Gap of a frustration-free condensate with 3 modes

N bosons with annihilators a, b, c have the Hamiltonian H/N, where H = B₁†B₁ + 2B₂†B₂ + 2B₃†B₃ + B₄†B₄ + B₅†B₅ + 3B₆†B₆ and
B₁ = a² − ab
B₂ = a² − 2bc
B₃ = ab − b²
B₄ = ac − bc
B₅ = b² − 2bc
B₆ = bc − 2c²
Bound the least nonzero level Δ as N → ∞.

All bounds are rounded outwards (lower ones down, upper ones up). The percentage width comes from the printed bounds.

H is a sum of positive terms hᵢⱼ, one for each pair of particles. On monomials in the creation operators it acts by differentiation, and is an integer matrix. Two particles: H = [[6,−1,0,0,−4,0], [−2,3,0,−4,0,0], [0,0,1,0,−1,0], [0,−2,0,6,−2,0], [−8,0,−1,−4,16,−12], [0,0,0,0,−6,24]] on a²,ab,ac,b²,bc,c². So a pair term has norm at most 29.91.

Upper bounds. A condensate φ on which every B vanishes has zero energy. Move one boson to an eigenvector of the weighted sum of ∇B∇Bᵀ/|φ|². That state is an eigenstate of H/N up to an error of order 1/√N, so each nonzero eigenvalue x is at least Δ. For example, by amplitudes a:b:c,
2:2:1 has [[45,−29,−32], [−29,28,2], [−32,2,60]]/9, x(9x² − 133x + 419) = 0, so Δ ≤ 4.5534.

Lower bounds. H² sums products of pair terms that coincide (≥ 0), share one particle (T) or are disjoint (R ≥ 0). If T + tR ≥ κH for n particles and some fixed t, averaging over the n-subsets of N particles gives T + tR(n − 3)/(N − 3) ≥ κH(N − 2)/(n − 2). For large N the left side is at most H², so Δ ≥ κ/(n − 2). For n = 3, κ is the least generalized eigenvalue away from the zero mode. On the class of connected states on which H acts:
a³,a²b,a²c,ab²,abc,ac²,b³,b²c,bc²,c³: H = [[18,−2,0,0,−4,0,0,0,0,0], [−6,12,0,−6,0,0,0,−8,0,0], [0,0,8,0,−2,0,0,0,−8,0], [0,−6,0,12,−2,0,−12,0,0,0], [−24,0,−4,−4,20,−12,0,−6,0,0], [0,0,0,0,−6,26,0,0,−2,0], [0,0,0,−4,0,0,18,−4,0,0], [0,−8,0,0,−3,0,−12,38,−16,0], [0,0,−8,0,0,−2,0,−16,56,−36], [0,0,0,0,0,0,0,0,−12,72]], T = [[222,−42,8,8,−64,0,0,40,0,0], [−126,148,0,−90,40,0,108,−224,80,0], [24,0,62,4,−30,20,0,120,−336,144], [24,−90,4,146,−20,0,−252,76,0,0], [−384,80,−60,−40,212,−72,108,−278,108,0], [0,0,20,0,−36,100,0,64,−130,36], [0,36,0,−84,18,0,264,−136,40,0], [120,−224,120,76,−139,64,−408,1040,−936,504], [0,80,−336,0,54,−130,120,−936,2506,−3168], [0,0,48,0,0,12,0,168,−1056,3672]], κ = −1.700
That proves nothing.

Lower bounds on Δ as n grows. Knabe's version uses only the n-particle gap ε and the pair term's norm, and the other columns are κ/(n − 2):
n | largest matrix | gap ε of H ≥ | Knabe (ε − 29.91)/(n − 2) | t = 0 | t = 1 | t = 100 | seconds
3 | 10 | 5.636 | none | fails (≈ −1.7) | fails (≈ −1.7) | fails (≈ −1.7) | 0.02
4 | 15 | 10.71 | none | 0.684 | 1.26 | 4.33 | 0.03
5 | 21 | 15.45 | none | 1.47 | 2.30 | 4.473 | 0.03
7 | 36 | 24.7 | none | 2.26 | 3.14 | 4.517 | 0.04
10 | 66 | 38.43 | 1.065 | 2.84 | 3.63 | 4.533 | 0.05
15 | 136 | 61.23 | 2.40 | 3.31 | 3.96 | 4.542 | 0.1
25 | 351 | 106.7 | 3.33 | 3.73 | 4.21 | 4.5472 | 0.7

So 4.5472 ≤ Δ ≤ 4.5534, a width of 0.14% of the upper bound. A worst state (uncertified) at n = 25, t = 100 has mean composition 43:45:12%, against 44:44:11% (100% in all before rounding) for the best condensate above.